Building the Kantorovich potential of three electrons on 11 sites of a square lattice

A finite lattice model has three electrons, at most one per site. The sites are A (0,0), B (0,1), C (1,1), D (2,1), E (1,2), F (2,2), G (0,3), H (1,3), J (2,3), K (3,3), L (3,4):

  A
  B C D
    E F
  G H J K
        L

The softened Coulomb pair energy 500/√(r² + 9) is rounded to w = 158, 151, 139, 134, 121, 118, 115, 107, 96, 86 at squared distances r² = 1, 2, 4, 5, 8, 9, 10, 13, 18, 25. The mean occupations are ρ = A 0.2, B 0.3, C 0.4, D 0.6, E 0.35, F 0.25, G 0.15, H 0.15, J 0.15, K 0.15, L 0.3. A plan is a mixture of configurations (lists of occupied sites) with these means, and V is the least mean repulsion of any plan. No quantum state with these occupations has less.

The pair energies are
    B   C   D   E   F   G   H   J   K   L
A 158 151 134 134 121 118 115 107  96  86
B     158 139 151 134 139 134 121 107  96
C         158 158 151 134 139 134 121 107
D             151 158 121 134 139 134 115
E                 158 151 158 151 134 121
F                     134 151 158 151 134
G                         158 139 118 115
H                             158 139 134
J                                 158 151
K                                     158

Given any potential u on the sites, call a configuration's repulsion minus its sum of u its net energy. If c is the lowest of the 165 net energies, averaging gives V ≥ c + Σ u_i ρ_i. Start from the potential of ρ less the one unit of charge nearest the site (its own first), rounded: u = A 235, B 259, C 282, D 275, E 288, F 286, G 249, H 268, J 268, K 245, L 217. The lowest is AEK, with c = 364 − 235 − 288 − 245 = −404, so V ≥ −404 + 794.4 = 390.4.

If every lowest configuration has at most k electrons in a set S, but ρ(S) > k, raising u on S by δ gains δ(ρ(S) − k), until a fuller configuration ties. Each step scans many sets for an S with a large gain. It lists the configurations that are lowest, then one that ties with them soonest and its present net energy.
1. S = DEFGL has ρ = 1.65 but gets 1 from AEK. BDL has 2 there, at 350 − 259 − 275 − 217 = −401, so δ = 3. Now u = (235, 259, 282, 278, 291, 289, 252, 268, 268, 245, 220), c = −407, V ≥ 392.35.
2. S = ACD has ρ = 1.2 but gets 1 from AEK, BDL, CEL. ADJ has 2 there, at 380 − 235 − 278 − 268 = −401, so δ = 6. Now u = (241, 259, 288, 284, 291, 289, 252, 268, 268, 245, 220), c = −413, V ≥ 393.55.
3. S = CDFHK has ρ = 1.55 but gets 1 from ADJ, AEK, BDL, CEL. CDL has 2 there, at 380 − 288 − 284 − 220 = −412, so δ = 1. Now u = (241, 259, 289, 285, 291, 290, 252, 269, 268, 246, 220), c = −414, V ≥ 394.1.
4. S = ABCDEF has ρ = 2.1 but gets at most 2 from ADJ, AEK, BDL, CDL, CEL, CGK, DFG. AEF has 3 there, at 413 − 241 − 291 − 290 = −409, so δ = 5. Now u = (246, 264, 294, 290, 296, 295, 252, 269, 268, 246, 220), c = −424, V ≥ 394.6.
5. S = BCFHJK has ρ = 1.4 but gets 1 from ADJ, AEF, AEK, BDL, CDL, CEL, DFG. AFH has 2 there, at 387 − 246 − 295 − 269 = −423, so δ = 1. Now u = (246, 265, 295, 290, 296, 296, 252, 270, 269, 247, 220), c = −425, V ≥ 395.
6. S = ABCDEGH has ρ = 2.15 but gets at most 2 from ADJ, AEF, AEK, AFH, AFJ, BDJ, BDL, CDL, CEK, CEL, DFG. CDG has 3 there, at 413 − 295 − 290 − 252 = −424, so δ = 1. Now u = (247, 266, 296, 291, 297, 296, 253, 271, 269, 247, 220), c = −427, V ≥ 395.15.

The lowest configurations can now be mixed into ρ, and such a plan attains the bound:
probability | configuration | repulsion | sum of u
0.2 | BDL | 139 + 96 + 115 = 350 | 777
0.15 | CEK | 158 + 121 + 134 = 413 | 840
0.1 | AEF | 134 + 121 + 158 = 413 | 840
0.1 | BDJ | 139 + 121 + 139 = 399 | 826
0.1 | CDH | 158 + 139 + 134 = 431 | 858
0.1 | CEL | 158 + 107 + 121 = 386 | 813
0.1 | DFG | 158 + 121 + 134 = 413 | 840
0.05 | ADJ | 134 + 107 + 139 = 380 | 807
0.05 | AFH | 121 + 115 + 151 = 387 | 814
0.05 | CDG | 158 + 134 + 121 = 413 | 840
Hence V = 0.2·350 + 0.15·413 + 0.1·413 + 0.1·399 + 0.1·431 + 0.1·386 + 0.1·413 + 0.05·380 + 0.05·387 + 0.05·413 = 395.15, which is 155.25 below the mean field, Σ_{i<j} w_ij ρ_i ρ_j ≈ 550.4. Relative to that 155.25, the gap was 3.1% initially, 1.8% after step 1, 0.68% after step 3 and 0.097% after step 5.

A state with this density exceeds V by its mean net energy above c. The next configurations are ADH (1 above), AFJ (1 above), CFG (1 above), CDJ (2 above), BDK (3 above) and ADL (4 above), which ties with four others. So any state with this density, quantum or classical, whose repulsion is at most 395.25 has at least 90% of its probability on the twelve lowest ones.